Bounds on the spread of a 9σ hole in iodine monochloride

Iodine monochloride, ICl, has a bond of 2.35 Å, with z pointing from I to Cl. Ĥ is the Coulomb Hamiltonian of 10 electrons (32 more are frozen) in 8 orbitals: 9σ² 4π⁴ 5π⁴ of Hartree–Fock (RHF) in def2-TZVP (whose core potential replaces a further 28 electrons, not counted in the labels), and the span of their 3 most occupied MP2 natural virtuals. Its rounded integrals define a finite-basis problem, not the continuum one. Energies are in eV, with totals counted from E(RHF) = −756.165 Eh. The Fock levels are 9σ −14.33, 4π −13.80, 5π −10.58, 10σ 1.99 and 6π 12.64. Percentages are uncertified weights of vectors in excitations i → a of the RHF determinant (only the largest are listed).

ψ is the lowest of 326 ¹A₁ states (in C₂v). An electron is suddenly removed from 9σ. Bound the probability F(t) that the ion is left less than t above ψ, from k Lanczos steps on the normalized hole state. Their diagonal and off-diagonal elements a_k and b_k are fixed by its first 2k energy moments (ψ comes from an untimed, verified diagonalization). Bounds are rounded outwards. Widths are taken from the printed bounds; other table entries, intermediate steps and diagnostics use unrounded values.

The 9σ spin orbital has occupation 0.9770, and its hole spreads over 580 ²A₁ states with mean a₁ = 14.933, against Koopmans' 14.33. The variance, b₁² = 1.819², is 48% 9σ² → 10σ, 24% 9σ 5π → 6π and 10% 4π 5π → 10σ. By Cantelli, F(11) ≤ 1.819²/(1.819² + 3.933²) ≈ 0.177 and F(23) ≥ 8.067²/(1.819² + 8.067²) ≈ 0.951.

With a₂ = 30.120 and b₂ = 8.028, the orthonormal polynomials at t = 17 are p₁ = 2.067/1.819 = 1.1363 and p₂ = (−13.120×1.1363 − 1.819)/8.028 = −2.0836. So a line at 17 can hold at most 1/(1 + 1.1363² + 2.0836²) ≈ 0.151. It does so when the Lanczos matrix is extended to 3×3 with the diagonal element 17 − 8.028×1.1363/(−2.0836) ≈ 21.4, which gives the rounded weights 0.8432 at 14.4, 0.1507 at 17 and 0.0061 at 35. By the Chebyshev–Markov–Stieltjes inequalities, its weight below t, without and with that line, encloses the true one: F(17) is in [0.843, 0.994]. No gap is needed.

The chain goes on with (a, b) = (37.2, 11.5), (38.8, 14.8), …, and 32 steps take 7 ms. The table bounds F(t), and its last row the most that any cell of a fine partition of the energy axis can hold:
t | k = 1 | k = 2 | k = 4 | k = 8 | k = 16 | k = 32
11 | [0, 0.177] | [0, 0.034] | [0, 0.004] | [0, 0.001] | [0, 0.001] | [0, 0.001]
13 | [0, 0.470] | [0, 0.160] | [0, 0.026] | [0, 0.002] | [0, 0.001] | [0, 0.001]
14 | [0, 0.792] | [0, 0.525] | [0, 0.176] | [0, 0.025] | [0, 0.003] | [0, 0.001]
15 | [0.001, 1] | [0.073, 0.993] | [0.425, 0.981] | [0.817, 0.968] | [0.903, 0.960] | [0.954, 0.955]
16 | [0.255, 1] | [0.651, 0.994] | [0.886, 0.983] | [0.942, 0.971] | [0.949, 0.967] | [0.954, 0.955]
17 | [0.563, 1] | [0.843, 0.994] | [0.937, 0.984] | [0.953, 0.977] | [0.959, 0.970] | [0.967, 0.968]
19 | [0.833, 1] | [0.936, 0.995] | [0.960, 0.988] | [0.962, 0.986] | [0.966, 0.984] | [0.967, 0.968]
23 | [0.951, 1] | [0.971, 0.998] | [0.972, 0.997] | [0.979, 0.993] | [0.983, 0.988] | [0.984, 0.985]
any one line | ≤ 1 | ≤ 1.00 | ≤ 0.98 | ≤ 0.97 | ≤ 0.96 | ≤ 0.73

Diagonalization (uncertified) finds the main lines 0.23 at 14.53 (53% 5π² → 10σ), 0.73 at 14.66 (71% 9σ hole), 0.013 at 16.28 (96% 4π 5π → 10σ) and 0.017 at 19.09 (54% 4π 5π → 10σ). By k = 32, at least 27% of the 9σ hole is provably outside its strongest line.

For each hole, the same bounds on F at a window's two ends bound the weight in it:
hole | occupation | a₁ | b₁ | k | heaviest Ritz line | window | weight in it
9σ | 0.977 | 14.93 | 1.82 | 32 | 0.728 at 14.66 | 13 to 17 | [0.967, 0.968]
4π | 0.996 | 13.95 | 3.85 | 32 | 0.914 at 12.86 | 11 to 15 | [0.914, 0.915]
5π | 0.995 | 10.65 | 3.04 | 32 | 0.970 at 10.16 | 8 to 12 | [0.970, 0.971]